The Ising ferromagnet in a field on the edge-decorated cubic lattice, from its Lee–Yang zeros

The infinite edge-decorated cubic lattice has sites A, B, C and D in each cell (r₁,r₂,r₃). The bonds are A–C, A–C(0,0,−1), B–C, B–C(−1,0,0), C–D, C–D(0,−1,0) and their translates, where a bare letter means cell 0. Relative to all spins up, each bond of unlike spins has weight u = e^(−2βJ) = 3/5, and each down spin z = e^(−2βh) = 1/2. Bound p = lim (ln Z)/N per site.

Bounds, including that on the zeros' angle, are rounded outwards (lower ones down, upper ones up). Gaps come from the printed numbers.

By Lee and Yang all zeros lie at z = e^(iθ), so p is the mean of g(x) = ½ ln(1/4 + (1/2)x) over x = 2 − 2cos θ in [0, 4], and g's derivatives alternate in sign. The cluster expansion p = Σ bₖzᵏ gives cₖ = ⟨cos kθ⟩ = −k bₖ, and then ⟨x⟩ = 2 − 2c₁, ⟨x²⟩ = 6 − 8c₁ + 2c₂, and so on.

A cell has three sites of coordination 2 and one site of coordination 6, six bonds, no triangles and no four-rings. Expanding the density of down spins on Weitz's tree of self-avoiding walks gives, per cell of four sites:
4b₁ = 3u² + u⁶, so c₁ ≈ −0.2817
4b₂ = −(3/2)u⁴ + 6u⁶ − 6u⁸ − (1/2)u¹², so c₂ ≈ 0.008165
4b₃ = 16u⁶ − 36u⁸ + 24u¹⁰ − 12u¹² + 9u¹⁴ + (1/3)u¹⁸, so c₃ ≈ −0.2009
4b₄ = 20u⁶ − (363/4)u⁸ + 156u¹⁰ − 185u¹² + 174u¹⁴ − 81u¹⁶ + 18u¹⁸ − 12u²⁰ − (1/4)u²⁴, so c₄ ≈ −0.06433
4b₅ = 15u⁶ − 120u⁸ + (2253/5)u¹⁰ − 1076u¹² + 1626u¹⁴ − 1452u¹⁶ + 857u¹⁸ − 480u²⁰ + 189u²² − 24u²⁴ + 15u²⁶ + (1/5)u³⁰, so c₅ ≈ −0.003940
4b₆ = 6u⁶ − 90u⁸ + 780u¹⁰ − 3428u¹² + 8226u¹⁴ − 12048u¹⁶ + 12488u¹⁸ − 10416u²⁰ + 6540u²² − 2726u²⁴ + 1020u²⁶ − (729/2)u²⁸ + 30u³⁰ − 18u³² − (1/6)u³⁶, so c₆ ≈ −0.04821
The next cₖ are about 0.00378, 0.0487, −0.00530, 0.0288, 0.0393.

For k = 0, 1, …, the moments mₖ = ⟨xᵏ⟩ begin 1, 40052/15625, then about 8.26964, 28.9498, 105.090, 389.064. The means of (4 − x)xᵏ begin 22448/15625, then about 1.98367, 4.12879, 10.7091, 31.2956. These means, and the rules and series below, use the unrounded cₖ.

A Gauss, Radau or Lobatto rule replaces the spectrum by a few weighted nodes with the same moments up to order K, fixing none, one or both ends of x's range as nodes. The others are the roots of a polynomial that is orthogonal under the weight which vanishes at those ends. The rule integrates a Hermite interpolant of g, whose remainder has one sign, so rules with a node at 0 give lower bounds and the others upper bounds.
K = 1: Lobatto gives 0.3592 g(0) + 0.6408 g(4) ≈ −0.2490 + 0.2598, so p ≥ 0.010.
   Gauss gives g(2.563), so p ≤ 0.214.
K = 2: Radau gives 0.2054 g(0) + 0.7946 g(3.226) ≈ −0.1424 + 0.2472, so p ≥ 0.104.
   Radau gives 0.54850 g(1.3807) + 0.4515 g(4) ≈ −0.0169 + 0.1831, so p ≤ 0.167.
K = 3: Lobatto gives 0.1209 g(0) + 0.4967 g(2.081) + 0.3824 g(4) ≈ −0.084 + 0.063 + 0.155, so p ≥ 0.134.
   Gauss, from the roots of x² − 4.5627x + 3.4260, gives 0.3943 g(0.9477) + 0.6057 g(3.615) ≈ −0.064 + 0.219, so p ≤ 0.155.
K = 4: Radau, from the roots of x² − 5.14977x + 5.32004, gives 0.0731427 g(0) + 0.386204 g(1.4303) + 0.540653 g(3.7194) ≈ −0.05070 − 0.00685 + 0.20181, so p ≥ 0.1442.
   Radau, from the roots of x² − 3.60350x + 2.10163, gives 0.30629 g(0.73186) + 0.38610 g(2.8716) + 0.3076 g(4) ≈ −0.07422 + 0.10082 + 0.12472, so p ≤ 0.1514.

Gaps are relative to the last row's midpoint, p ≈ 0.149, and K = 9 is skipped.
K | p ≥ | p ≤ | gap/p
5 | 0.1473 | 0.1501 | 1.9%
6 | 0.1485 | 0.1496 | 0.74%
7 | 0.14902 | 0.14942 | 0.27%
8 | 0.14919 | 0.14935 | 0.11%
10 | 0.149289 | 0.149315 | 0.017%
11 | 0.149299 | 0.149311 | 0.0081%
These rules and 11 exact moments took 0.8 s. The cluster expansion begins with about 0.1408 − 0.001021 + 0.008372 + 0.001005 ≈ 0.1492. Over a range of z, K = 8 gives:
z | p ≥ | p ≤
1/10 | 0.028194 | 0.028195
1/4 | 0.071272 | 0.071273
1/2 | 0.14919 | 0.14935
3/4 | 0.2398 | 0.2435
9/10 | 0.296 | 0.311

The magnetization is M = ⟨(3/4)/(1/4 + (1/2)x)⟩. That function's derivatives have the opposite signs, so the K = 11 rules swap sides and give 0.66285 ≤ M ≤ 0.66308. The lowest node of the upper rule for p, x = 0.307, proves that zeros come within 0.562 radians of z = 1.